Casimir bounds for a Heisenberg magnet on a graph of eleven sites and 16 bonds

Site i has spin sᵢ and spin vector Sᵢ (ħ = 1). Enclose the lowest eigenvalue E₀ of
  (a) H = S₁·S₂ + S₁·S₃ + S₁·S₄ + S₂·S₅ + S₃·S₄ + S₃·S₆ + S₄·S₆ + S₄·S₇ + S₅·S₈ + S₆·S₈ + S₆·S₉ + S₇·S₁₀ + S₈·S₉ + S₈·S₁₁ + S₉·S₁₁ + S₁₀·S₁₁, with spin 1/2 on sites 1, 4, 8 and 11; 5/2 on sites 2, 3, 5, 6, 7, 9 and 10
  (b) H = S₁·S₂ + S₁·S₃ + S₁·S₄ + S₂·S₅ + S₃·S₄ + S₃·S₆ + S₄·S₆ + S₄·S₇ + S₅·S₈ + S₆·S₈ + S₆·S₉ + S₇·S₁₀ + S₈·S₉ + S₈·S₁₁ + S₉·S₁₁ + S₁₀·S₁₁, with spin 1/2 on sites 1, 2, 5, 6, 7, 10 and 11; 5/2 on sites 3, 4, 8 and 9

Bounds are rounded outwards (lower ones down, upper ones up). Percentages come from the rounded numbers as printed.

(a) Giving each term its own lowest eigenvalue, E₀ ≥ −54. Larger blocks can do better, and the addition of angular momenta solves some of them.

If the spins of two groups of sites add up to p ≥ q, the scalar product of their spin vectors is at least −q(p + 1). Allowing stars (a site with some of its neighbours), write H as the sum of the left sides in
  (1/2)S₁·(S₂ + S₃ + S₄) ≥ −(1/2)·(1/2)·(13/2) = −13/8
  (1/2)S₂·(S₁ + S₅) ≥ −(1/2)·(5/2)·4 = −5
  (1/2)S₃·(S₁ + S₄) ≥ −(1/2)·1·(7/2) = −7/4
  (1/2)S₄·(S₁ + S₃ + S₆ + S₇) ≥ −(1/2)·(1/2)·9 = −9/4
  (1/2)S₅·(S₂ + S₈) ≥ −5
  (1/2)S₆·(S₃ + S₉) ≥ −(1/2)·(5/2)·6 = −15/2
  (1/2)S₆·(S₃ + S₄ + S₈ + S₉) ≥ −(1/2)·(5/2)·7 = −35/4
  (1/2)S₇·(S₄ + S₁₀) ≥ −5
  (1/2)S₈·(S₅ + S₆ + S₉ + S₁₁) ≥ −9/4
  (1/2)S₉·(S₈ + S₁₁) ≥ −7/4
  (1/2)S₁₀·(S₇ + S₁₁) ≥ −5
  (1/2)S₁₁·(S₈ + S₉ + S₁₀) ≥ −13/8
The shared terms add up: 1/2 + 1/2 = 1 for S₁·S₂, S₁·S₃, S₁·S₄, S₂·S₅, S₃·S₄, S₄·S₆, S₄·S₇, S₅·S₈, S₃·S₆, S₆·S₉, S₆·S₈, S₇·S₁₀, S₈·S₉, S₈·S₁₁, S₉·S₁₁, S₁₀·S₁₁. So E₀ ≥ −95/2 = −47.5.

Over all pairs of a group with total spin S, Σ Sᵢ·Sⱼ = [S(S+1) − Σ sᵢ(sᵢ+1)]/2. Allowing fully connected groups, write H as the sum of the left sides in
  S₁·(S₂ + S₃ + S₄) ≥ −(1/2)·(13/2) = −13/4
  S₅·(S₂ + S₈) ≥ −(5/2)·4 = −10
  S₇·(S₄ + S₁₀) ≥ −10
  S₁₁·(S₈ + S₉ + S₁₀) ≥ −13/4
  S₃·S₄ + S₃·S₆ + S₄·S₆ ≥ (3/4 − 2·(35/4) − 3/4)/2 = −35/4
  S₆·S₈ + S₆·S₉ + S₈·S₉ ≥ −35/4
So E₀ ≥ −44. Allowing bipartite blocks (two groups with every bond between them) gains nothing.

For an upper bound, take the state with
  S₃ + S₉ (spin 5) and S₆ + S₁₁ (spin 3) coupled to spin 2 down, with scalar product −18 and ⟨S₃ᶻ⟩ = ⟨S₉ᶻ⟩ = −2, ⟨S₆ᶻ⟩ = 5/3, ⟨S₁₁ᶻ⟩ = 1/3
  S₅ and S₂ + S₈ (spin 3) coupled to spin 1/2 down, with scalar product −10 and ⟨S₂ᶻ⟩ = −10/9, ⟨S₅ᶻ⟩ = 5/6, ⟨S₈ᶻ⟩ = −2/9
  S₇ and S₄ + S₁₀ (spin 3) coupled to spin 1/2 down, with scalar product −10 and ⟨S₄ᶻ⟩ = −2/9, ⟨S₇ᶻ⟩ = 5/6, ⟨S₁₀ᶻ⟩ = −10/9
  S₁ᶻ = 1/2
In a group of sites at its largest spin p, Sᵢ acts as sᵢ/p times the group's spin, and an inner bond gives sᵢsⱼ. The moments follow from a rule: if spins p and q are coupled to total spin S with Sᶻ = S, the first has the mean z component [S(S+1) + p(p+1) − q(q+1)]/(2S + 2). A bond between separate factors of the state gives ⟨Sᵢᶻ⟩⟨Sⱼᶻ⟩. This gives ⟨H⟩ = (1/2)·(−10/9) + (1/2)·(−2) + (1/2)·(−2/9) − 25/3 + (−2)·(−2/9) − 15/2 + (−2/9)·(5/3) − 5/3 − 5/3 + (5/3)·(−2/9) − 15/2 − 25/3 + (−2/9)·(−2) + (−2/9)·(1/3) − 3/2 + (−10/9)·(1/3) = −2077/54 ≤ −38.4629.

Hence −44 ≤ E₀ ≤ −38.4629, a gap of 14% of the trial energy's depth below the spectrum's mean (at 0).

(b) Term by term, E₀ ≥ −38.

Allowing stars, write H as the sum of the left sides in
  (1/2)S₁·(S₂ + S₃ + S₄) ≥ −13/8
  (1/2)S₂·(S₁ + S₅) ≥ −(1/2)·(1/2)·2 = −1/2
  (1/2)S₃·(S₁ + S₄ + S₆) ≥ −(1/2)·(5/2)·(9/2) = −45/8
  (1/2)S₄·(S₁ + S₃ + S₆ + S₇) ≥ −(1/2)·(5/2)·5 = −25/4
  (1/2)S₅·(S₂ + S₈) ≥ −(1/2)·(1/2)·4 = −1
  (1/2)S₆·(S₃ + S₄ + S₈ + S₉) ≥ −(1/2)·(1/2)·11 = −11/4
  (1/2)S₇·(S₄ + S₁₀) ≥ −1
  (1/2)S₈·(S₅ + S₆ + S₉ + S₁₁) ≥ −25/4
  (1/2)S₉·(S₆ + S₈ + S₁₁) ≥ −45/8
  (1/2)S₁₀·(S₇ + S₁₁) ≥ −1/2
  (1/2)S₁₁·(S₈ + S₉ + S₁₀) ≥ −13/8
Here 1/2 + 1/2 = 1 for S₁·S₂, S₁·S₃, S₁·S₄, S₂·S₅, S₃·S₄, S₃·S₆, S₄·S₆, S₄·S₇, S₅·S₈, S₆·S₈, S₆·S₉, S₇·S₁₀, S₈·S₉, S₈·S₁₁, S₉·S₁₁, S₁₀·S₁₁. So E₀ ≥ −131/4 = −32.75.

Allowing fully connected groups, write H as the sum of the left sides in
  S₁·(S₂ + S₃ + S₄) ≥ −13/4
  S₅·(S₂ + S₈) ≥ −(1/2)·4 = −2
  S₇·(S₄ + S₁₀) ≥ −2
  S₁₁·(S₈ + S₉ + S₁₀) ≥ −13/4
  S₃·S₄ + S₃·S₆ + S₄·S₆ ≥ −35/4
  S₆·S₈ + S₆·S₉ + S₈·S₉ ≥ (3/4 − 3/4 − 2·(35/4))/2 = −35/4
So E₀ ≥ −28. Allowing bipartite blocks gains nothing.

For an upper bound, take the state with
  S₄ and S₃ + S₇ (spin 3) coupled to spin 1/2 up, with scalar product −10 and ⟨S₃ᶻ⟩ = 10/9, ⟨S₄ᶻ⟩ = −5/6, ⟨S₇ᶻ⟩ = 2/9
  S₆ + S₈ (spin 3) and S₅ + S₉ (spin 3) coupled to spin 0, with scalar product −12
  the singlets S₁·S₂ = S₁₀·S₁₁ = −3/4
This gives ⟨H⟩ = −3/4 − 25/3 − 5/3 − 5/3 + 5/4 − 5/3 − 25/3 − 3/4 = −263/12 ≤ −21.9166.

Hence −28 ≤ E₀ ≤ −21.9166, a gap of 28% of the trial energy's depth below the spectrum's mean (at 0).